Ten spin-polarized electrons on Haldane's sphere at 2l = 14 with gate-screened repulsion in graphene's n = 1 level

N = 10 spin-polarized electrons share the 15 orbitals of one Landau level on a sphere, a finite shell with l = 7. That is one flux quantum below the value 2l = (3/2) N of the conjugate Laughlin ν = 2/3 state. With n_m the number of pairs of angular momentum 2l − m (m odd), and Haldane's pseudopotentials V_m as coefficients,
H = 0.355 n₁ + 0.157 n₃ + 0.0976 n₅ + 0.073 n₇ + 0.0604 n₉ + 0.0536 n₁₁ + 0.0503 n₁₃.
These are the rounded values for 1/r − 1/√(r² + 16) (in units of e²/εℓ) in graphene's n = 1 level (equal parts of n = 0 and n = 1), with r the chord in magnetic lengths ℓ and radius √(13/2). There is no neutralizing background. Bound the ground-state energy E.

Bounds are rounded outwards (lower ones down, upper ones up), and the certificate's constant down. Gaps come from the printed numbers.

The 7 numbers n_m ≥ 0 sum to 45. Spread evenly over the pair states they give 7.430, the mean energy of all 3,003 states. The occupations 011111000111110 of the L_z orbitals give E ≤ 7.026. An unrestricted determinant (60 ms) gives E ≤ 6.961. The best vector in 141 occupation states (20 ms) gives E ≤ 6.843. Gaps to the best upper bound are given as shares of the 0.587 gained below that mean.

Minimizing ⟨H⟩ over mean n_m, under conditions that every state obeys, bounds E from below. The rank-k density multipole has the square G_k = 10 + 2 Σ R_k(m) n_m ≥ 0, where the 6j symbol in R_k(m) = 15(−1)^m{7 7 14−m; 7 7 k} makes it a polynomial in x = (14 − m)(15 − m)/112 − 1: R₁ = x, R₂ = (336 x² + 3 x − 112)/221. The five holes form h_m = n_m − (1/3) w_m ≥ 0 pairs in a channel of w_m states, so n₁ ≥ 9, n₃ ≥ 23/3, n₅ ≥ 19/3 and so on.
With G₁ alone, the minimum 5.000 has n₃ = 215/21 and n₅ = 730/21, where R₁ ≈ 0.179, −0.196 and G₁ = 0. Dually, with rounded multipliers, every V_m ≥ 0.1287 + 0.1584 R₁, and Σ R_k n_m ≥ −5, so E ≥ 45·0.1287 − 5·0.1584 ≥ 4.999.
With G₁ and G₂ alone, the minimum 5.853 has n₃ ≈ 33.42, n₅ ≈ 0.523 and n₁₃ ≈ 11.06, where R₂ ≈ −0.456, −0.451, 0.946 and G₁ = G₂ = 0. Dually, again with rounded multipliers, every V_m ≥ 0.1539 + 0.1592 R₁ + 0.0556 R₂, so E ≥ 45·0.1539 − 5·0.2148 ≥ 5.851.
With G₁, …, G₃ alone, the minimum 6.505 has n₁ ≈ 5.62, n₃ ≈ 21.83, n₇ ≈ 1.90 and n₉ ≈ 15.65, where R₃ ≈ −0.319, −0.284, 0.450, 0.136 and G₁ = G₂ = G₃ = 0.
With G₁, …, G₈ alone, the minimum 6.558 has n₁ ≈ 6.45, n₃ ≈ 17.88, n₅ ≈ 6.03, n₇ ≈ 0.667, n₉ ≈ 11.00 and n₁₁ ≈ 2.97, where R₇ ≈ −0.141, −0.296, 0.264, −0.128, −0.150, 0.450 and G₁ = G₂ = G₃ = G₆ = G₇ = 0.
Each row gives the bound, and the multipole that its minimum violates most, both from unrounded n_m.
conditions | E ≥ | gap | worst multipole | time
G_k, k ≤ 1 | 5.000 | 314% | G₂ = −31 | <1 ms
G_k, k ≤ 2 | 5.853 | 169% | G₃ = −28 | <1 ms
G_k, k ≤ 3 | 6.505 | 58% | G₇ = −9.7 | <1 ms
G_k, k ≤ 4 | 6.505 | 58% | G₇ = −9.7 | <1 ms
G_k, k ≤ 5 | 6.505 | 58% | G₇ = −9.7 | <1 ms
G_k, k ≤ 6 | 6.505 | 58% | G₇ = −9.7 | <1 ms
G_k, k ≤ 8 | 6.558 | 49% | G₉ = −5.6 | <1 ms
G_k, k ≤ 10 | 6.592 | 43% | all ≥ 0 | <1 ms
all G_k, holes | 6.783 | 10% | all ≥ 0 | 2 ms
Onsager's choice, subtracting the potential's own multipole expansion, gives 6.519 (gap 55%).

A rounded certificate for the full linear program subtracts
0.0758 G₁ + 0.0242 G₂ + 0.0055 G₁₀ + 0.1025 h₁ + 0.0043 h₉ + 0.0023 h₁₁
from H, leaving the constant −0.11137 and pair energies ≥ 0.15315. So E ≥ 45·0.15315 − 0.11137 ≥ 6.780. The best trial state's excess of 0.063 over that sits, by unrounded values, in G₂ (37%), G₁ (26%), G₁₀ (22%) and h₉ (7%), with the other 8% in smaller terms. The unrounded certificate, which isn't printed, proves the stronger 6.783.

For cubic O, O†O + OO† has no three-body part, so it constrains the n_m too. Its positivity for O = a†a†a† (T1: 17 blocks up to 3×3, 30 ms) leaves the bound as it is. Adding O = a†a†a (T2: 21 blocks up to 7×7, 60 ms) gives 6.813 (gap 5.1%). In all, 6.813 ≤ E ≤ 6.843, with the lower bound from the run with T2, whose own certificate isn't printed.

The mean n_m at each optimum, and the structure factor from all the unrounded n_m (uncertified):
m | x | spread evenly | linear program | + T1, T2 | best trial
1 | 0.63 | 11.57 | 9.00 | 9.00 | 9.01
3 | 0.18 | 9.86 | 9.39 | 10.50 | 11.16
5 | −0.20 | 8.14 | 12.87 | 10.33 | 9.31
7 | −0.50 | 6.43 | 5.38 | 6.36 | 6.49
9 | −0.73 | 4.71 | 3.67 | 4.36 | 4.65
11 | −0.89 | 3.00 | 2.33 | 3.05 | 3.05
13 | −0.98 | 1.29 | 2.36 | 1.39 | 1.33
G_k/10 for k = 1, …, 12, linear program: 0, 0, 0.54, 1.15, 0.04, 0.44, 0.60, 0.76, 0.15, 0, 0.19, 0.24.
+ T1, T2: 0.00, 0.06, 0.56, 0.81, 0.46, 0.43, 0.51, 0.42, 0.27, 0.19, 0.22, 0.33.
Best trial: 0.02, 0.09, 0.50, 0.74, 0.59, 0.47, 0.42, 0.34, 0.27, 0.25, 0.28, 0.33.

Adding ⟨H⟩ ≤ 6.843 and extremizing each quantity proves that every ground state has 9.00 ≤ ⟨n₁⟩ ≤ 9.28, 9.76 ≤ ⟨n₃⟩ ≤ 11.71, 4.42 ≤ ⟨G₄⟩ ≤ 11.50 and G₁ ≤ 0.409. As L(L + 1) = 56 G₁, its angular momentum is L ≤ 4, out of a possible 25.